Weighted cluster bounds for the site-dependent Hubbard model on the edge-centred cubic lattice at n = 7/4

Spin-½ electrons move on an infinite three-dimensional lattice with sites A, B, C and D in each cell. Each cell's bonds, with the far end's cell offset in brackets, are A–B, A–C, A–D, B–A(1,0,0), C–A(0,1,0), D–A(0,0,1). Coordination numbers are 6 for A, and 2 for B, C and D.

  H = −Σ_bonds t T_ij + Σ_sites U d_i,

with T_ij = Σ_σ (c†_iσ c_jσ + h.c.), n_i = n_i↑ + n_i↓ and d_i = n_i↑ n_i↓. Here t = 1; U = 12 on A; U = −2 on B, C and D. There are n = 7/4 electrons per site, or 7 per cell, and e is the ground-state energy per site. How well do clusters of 2 to 9 sites, and stars, bound e from below?

Bounds are rounded outwards (lower ones down, upper ones up), and levels are rounded down unless marked “about”. Gaps come from the printed numbers.

Single bonds. Sharing each site's terms equally among its bonds writes H − μ Σ n_i, with μ = 12.5, as a sum of two-site operators h.
  6 per cell (1 = A, 2 = B): h = −T_12 + 2 d_1 − d_2 − (25/12) n_1 − 6.25 n_2. Its covalent and two ionic singlets form [[−25/3, −√2, −√2], [−√2, −13/6, 0], [−√2, 0, −13.5]]. With N = 0 to 4 electrons the lowest levels are 0, −25/6 − (1/12)√769 ≥ −6.4776, −13.8726, −12 − (1/12)√1993 ≥ −15.7203 and −47/3.
A cell has ⟨Σ n_i⟩ = 7, so e ≥ [6 × (−15.7203) + 12.5 × 7]/4 ≥ −1.7055.

Stars. Give each site its own terms, with μ = 7, and half of each of its bonds. Its neighbours then enter through a single orbital 2, with hopping ½√(Σt²).
  A: Σt² = 6 × 1², so h = −√1.5 T_12 + 12 d_1 − 7 n_1, with lowest levels 0, −3.5 − 0.5√55 ≥ −7.2081, −7.8897, −4.5 − 0.5√31 ≥ −7.2839 and −2 for N = 0 to 4.
  B, C and D: Σt² = 2 × 1², so h = −√0.5 T_12 − 2 d_1 − 7 n_1, with lowest levels 0, −3.5 − 0.5√51 ≥ −7.0708, −16.1106, −11.5 − 0.5√83 ≥ −16.0553 and −16 for N = 0 to 4.
So e ≥ [−7.8897 + 3 × (−16.1106) + 7 × 7]/4 ≥ −1.8054.

Upper bounds come from trial states. Uncorrelated sites, filled at random so as to minimize just the on-site terms, have energy −1.5. A Hartree–Fock state in a doubled cell (local spins up to 0.49, hardly any net spin) gives e ≤ −1.60412. Separate rods holding 5/6 of the bonds, in matrix-product states of bond dimension 50, give e ≤ −1.58727. A gap is the distance from a lower bound to −1.60412, relative to the energy −1.5 + 1.60412 = 0.10412 gained over the uncorrelated sites.

Anderson's clusters. Averaging a ground state over the lattice's symmetries keeps its energy and gives equivalent terms equal means. The equivalent sites are B ~ C ~ D. So if a cluster operator h has the same total coefficient, for each type of term, as one cell of H − μ Σ n_i, then 4e − 7μ = ⟨h⟩, which is at least the lowest level λ of h over all sectors of particle number and Sᶻ. Each bound has its own best μ, and a cluster's means refer to a mixture of the lowest states of h with the right density. The table gives the lower bound on e when each total is shared equally, and when the shares are optimized. Sites are named by position, so B100 is site B of cell (1,0,0).
row | sites | shape | bonds | largest sector | equal weights | optimized | gap | seconds
(a) | A000 B000 C000 | path | 2 | 9 | −1.70257 | −1.70257 | 95% | <0.1
(b) | A000 B000 A100 | path | 2 | 9 | −1.61426 | −1.61426 | 9.7% | <0.1
(c) | A000 B000 C000 D000 | star | 3 | 36 | −1.70257 | −1.70257 | 95% | <0.1
(d) | A000 B000 C000 A010 | path | 3 | 36 | −1.64614 | −1.61426 | 9.7% | <0.1
(e) | B010 C100 A110 B110 C110 | star | 4 | 100 | −1.67013 | −1.67013 | 63% | <0.1
(f) | A000 B000 C000 A010 A100 | path | 4 | 100 | −1.61076 | −1.61057 | 6.2% | <0.1
(g) | B011 C101 D110 A111 B111 C111 | star | 5 | 400 | −1.64722 | −1.64722 | 41% | <0.1
(h) | A000 B000 C000 D000 A001 A010 | tree | 5 | 400 | −1.63027 | −1.61048 | 6.1% | 0.3
(i) | B011 C101 D110 A111 B111 C111 D111 | star | 6 | 1225 | −1.63006 | −1.63006 | 25% | 0.3
(j) | A000 B000 C000 A010 B010 A100 C100 A110 | 8-ring | 8 | 4900 | −1.60890 | −1.60890 | 4.6% | 1
(k) | A011 B011 C101 D110 A111 B111 C111 D111 | tree | 7 | 4900 | −1.67370 | −1.61414 | 9.6% | 3
(l) | A011 B011 C101 D110 A111 B111 C111 D111 A211 | tree | 8 | 15876 | −1.65523 | −1.60921 | 4.9% | 23
With equal weights (c), (d), (e), (g), (h), (i), (k) and (l) each lose to some smaller cluster.

Number the sites as listed, from 1. Row (d) has bonds 12 13 34. Its optimized weights, at μ = 12.07, round to
  h = −3 T_13 − 3 T_34 + 6.01 d_1 + 5.99 d_4 − 0.04 d_2 − 5.96 d_3 − 6.04 n_1 − 6.03 n_4 + 0.02 n_2 − 36.23 n_3.
With 0, 1, 2, … electrons the lowest levels are about 0.00, −36.81, −79.40, −85.40, −90.947, −90.948, −90.947, −90.948, −90.56. The proved minimum gives e ≥ [−90.94782 + 12.07 × 7]/4 ≥ −1.61446. A separate certificate, not shown, has less rounded coefficients, and its own minimum over all particle numbers gives −1.61426.

Row (f) has bonds 12 13 25 34. In its certificate, at μ = 12.02, h is the sum over rows of the coefficient times the average of the operators.
operators | equal share | mean at equal shares (uncertified) | optimized coefficient, rounded
T_ij, total −6:
  T_12, T_13 | 1/2 | 0.15 | −3.01
  T_25, T_34 | 1/2 | 0.15 | −2.99
d_i on A, total 12:
  d_1 | 1/3 | 0.04 | 5.26
  d_4, d_5 | 2/3 | 0.03 | 6.74
n_i on A, total −12.02:
  n_1 | 1/3 | 1.03 | −5.24
  n_4, n_5 | 2/3 | 1.03 | −6.78
The terms that leave no choice add −6(d_2 + d_3)/2 − 36.06(n_2 + n_3)/2.
The levels are about 0.00, −18.52, −39.62, −58.08, −79.18, −84.09, −87.36, −90.582, −90.583, −90.48, −90.16. The proved minimum gives e ≥ [−90.58296 + 12.02 × 7]/4 = −1.61074. A separate certificate with less rounded coefficients gives −1.61057.

The gap 0.00645 of (f) splits among the terms of H by the difference of their uncertified means:
term | coefficient per site | mean in the bound | in the best trial state | part of the gap
T_ij | −1.5 | 0.15162 | 0.13611 | 0.0233
d_i on A | 3 | 0.03359 | 0.02862 | −0.0149
d_i on B, C and D | −1.5 | 0.98928 | 0.99055 | −0.0019

Result: −1.60890 ≤ e ≤ −1.60412, a gap of 4.6%. The lower bound comes from row (j), by a separate certificate that is not shown.